A ground-state bootstrap for the transverse-field Ising chain

Each site n ∈ ℤ has a spin ½, with Pauli matrices Xₙ, Yₙ, Zₙ, and

H = Σₙ [−XₙXₙ₊₁ − 1.5 Zₙ].

Without a trial state, bound ⟨XₙXₙ₊₂⟩ and the energy per site, e, in every translation-invariant ground state.

Bounds are rounded outwards (lower ones down, upper ones up). Widths and percentages come from the printed bounds.

A ground state is stationary and no local operator A can lower its energy, so ⟨[H, A]⟩ = 0 and ⟨A†[H, A]⟩ ≥ 0. Here

[H, Xₙ] = 2i(−1.5Yₙ),
[H, Yₙ] = 2i(1.5Xₙ − Xₙ₋₁Zₙ − ZₙXₙ₊₁),
[H, Zₙ] = 2i(Xₙ₋₁Yₙ + YₙXₙ₊₁).

A semidefinite program over locally translation-invariant density matrices on three spins gives only ⟨XₙXₙ₊₂⟩ ≥ −1. Each line adds one equation, or the real part of one inequality, rescaled and with its strings translated to the origin. It was picked for its gain and brevity, from up to 12 violated ones tried at that step. Its value at the previous optimum and the program's new bound follow.
- A = 2X₁Z₂ + 2iY₁Z₂ + iZ₁Y₂: ⟨31Z₁ + 30X₁X₂ − 6Y₁Y₂ + 16X₁X₃ − 4X₁Z₂X₃ − 16Z₁X₂X₃⟩ ≥ 24 (was −16.00), and now ⟨XₙXₙ₊₂⟩ ≥ −0.424.
- A = X₁X₂ + Y₁Y₂ − Z₁Z₂: ⟨X₁X₂ + X₁X₃⟩ ≥ 0 (was −0.28), and now ⟨XₙXₙ₊₂⟩ ≥ −0.328.
- A = X₁Y₂: ⟨2Z₁ − 3X₁X₂ + 3Y₁Y₂ + 2X₁Z₂X₃⟩ = 0 (was −2.44), and now ⟨XₙXₙ₊₂⟩ ≥ −0.261.
- A = 2X₁ + 2iY₁ + iZ₁Y₂: ⟨23Z₁ + 14X₁X₂ − 6Y₁Y₂ + 4X₁Z₂X₃⟩ ≥ 24 (was 19.77), and now ⟨XₙXₙ₊₂⟩ ≥ −0.219.

Starting afresh from ⟨XₙXₙ₊₂⟩ ≤ 1:
- A = 2X₁ + 2iY₁ − Z₁X₂: ⟨31Z₁ + 26X₁X₂ + 6Y₁Y₂ − 8X₁X₃ + 4X₁Z₂X₃⟩ ≥ 32 (was −8.00), and now ⟨XₙXₙ₊₂⟩ ≤ 0.667.
- A = X₁Y₂: ⟨2Z₁ − 3X₁X₂ + 3Y₁Y₂ + 2X₁Z₂X₃⟩ = 0 (was −0.91), and now ⟨XₙXₙ₊₂⟩ ≤ 0.642.
- A = X₁X₂ + Y₁Y₂ + Z₁Z₂: ⟨X₁X₂ − X₁X₃⟩ ≥ 0 (was −0.05), and now ⟨XₙXₙ₊₂⟩ ≤ 0.620.
- A = X₁ + Z₁X₂ + iZ₁Y₂: ⟨7Z₁ + 5X₁X₂ − 3Y₁Y₂ − 4X₁X₂Z₃ − 2X₁Z₂X₃⟩ ≥ 6 (was 5.40), and now ⟨XₙXₙ₊₂⟩ ≤ 0.572.

Starting afresh from e ≤ 1.716:
- A = Z₁ − X₁X₂ − iY₁X₂: ⟨14Z₁ + 11X₁X₂ − 3Y₁Y₂ − 6Z₁Z₂ − 4X₁X₃ + 2X₁Z₂X₃⟩ ≥ 10 (was −25.12), and now e ≤ −0.728.
- A = 2X₂ + iY₂ + iZ₁Y₂: ⟨3Z₁ + 4X₁X₂ + 3Z₁Z₂ + 2Z₁X₂X₃⟩ ≥ 6 (was 1.39), and now e ≤ −1.131.
- A = X₁Y₂: ⟨2Z₁ − 3X₁X₂ + 3Y₁Y₂ + 2X₁Z₂X₃⟩ = 0 (was −3.60), and now e ≤ −1.289.

The state may be averaged over complex conjugation and over the Pauli strings that commute with H, which settles many equations. With the remaining ones that fit the window (for single strings A within it), and the inequalities of all A on k adjacent spins, the bounds are as follows. Widths are those of e, relative to the estimate |e| ≈ 1.67192 from the trial state below.

spins | k | equations | ⟨XₙXₙ₊₂⟩ | e | width / |e| | time
3 | 2 | 2 | −0.202 to 0.551 | −1.716 to −1.579 | 8.2% | 0.08 s
4 | 3 | 12 | −0.001 to 0.327 | −1.691 to −1.651 | 2.4% | 0.3 s
5 | 3 | 56 | 0.084 to 0.265 | −1.681 to −1.662 | 1.1% | 0.8 s
6 | 3 | 240 | 0.127 to 0.235 | −1.6762 to −1.6674 | 0.53% | 14 s

A matrix-product state of bond dimension 16 has ⟨XₙXₙ₊₂⟩ = 0.1824 and proves e ≤ −1.67192. On six spins:

conditions | ⟨XₙXₙ₊₂⟩
equations only | −0.623 to 0.638
equations, k = 1 | 0.023 to 0.447
equations, k = 2 | 0.073 to 0.348
equations, k = 3 | 0.127 to 0.235
e ≤ −1.67192 only | 0.143 to 0.323
equations, k = 3, e ≤ −1.67192 | 0.176 to 0.235

The interval from commutators, of width 0.108, is 1.7 times narrower than the one from the trial energy, of width 0.180. On six spins positivity alone gives e ≥ −1.6762, and commutators add nothing to these digits. Without a trial state, the best bounds are 0.127 ≤ ⟨XₙXₙ₊₂⟩ ≤ 0.235 and −1.6762 ≤ e ≤ −1.6674. They come from the first table's row for six spins. The programs' certificates are not printed.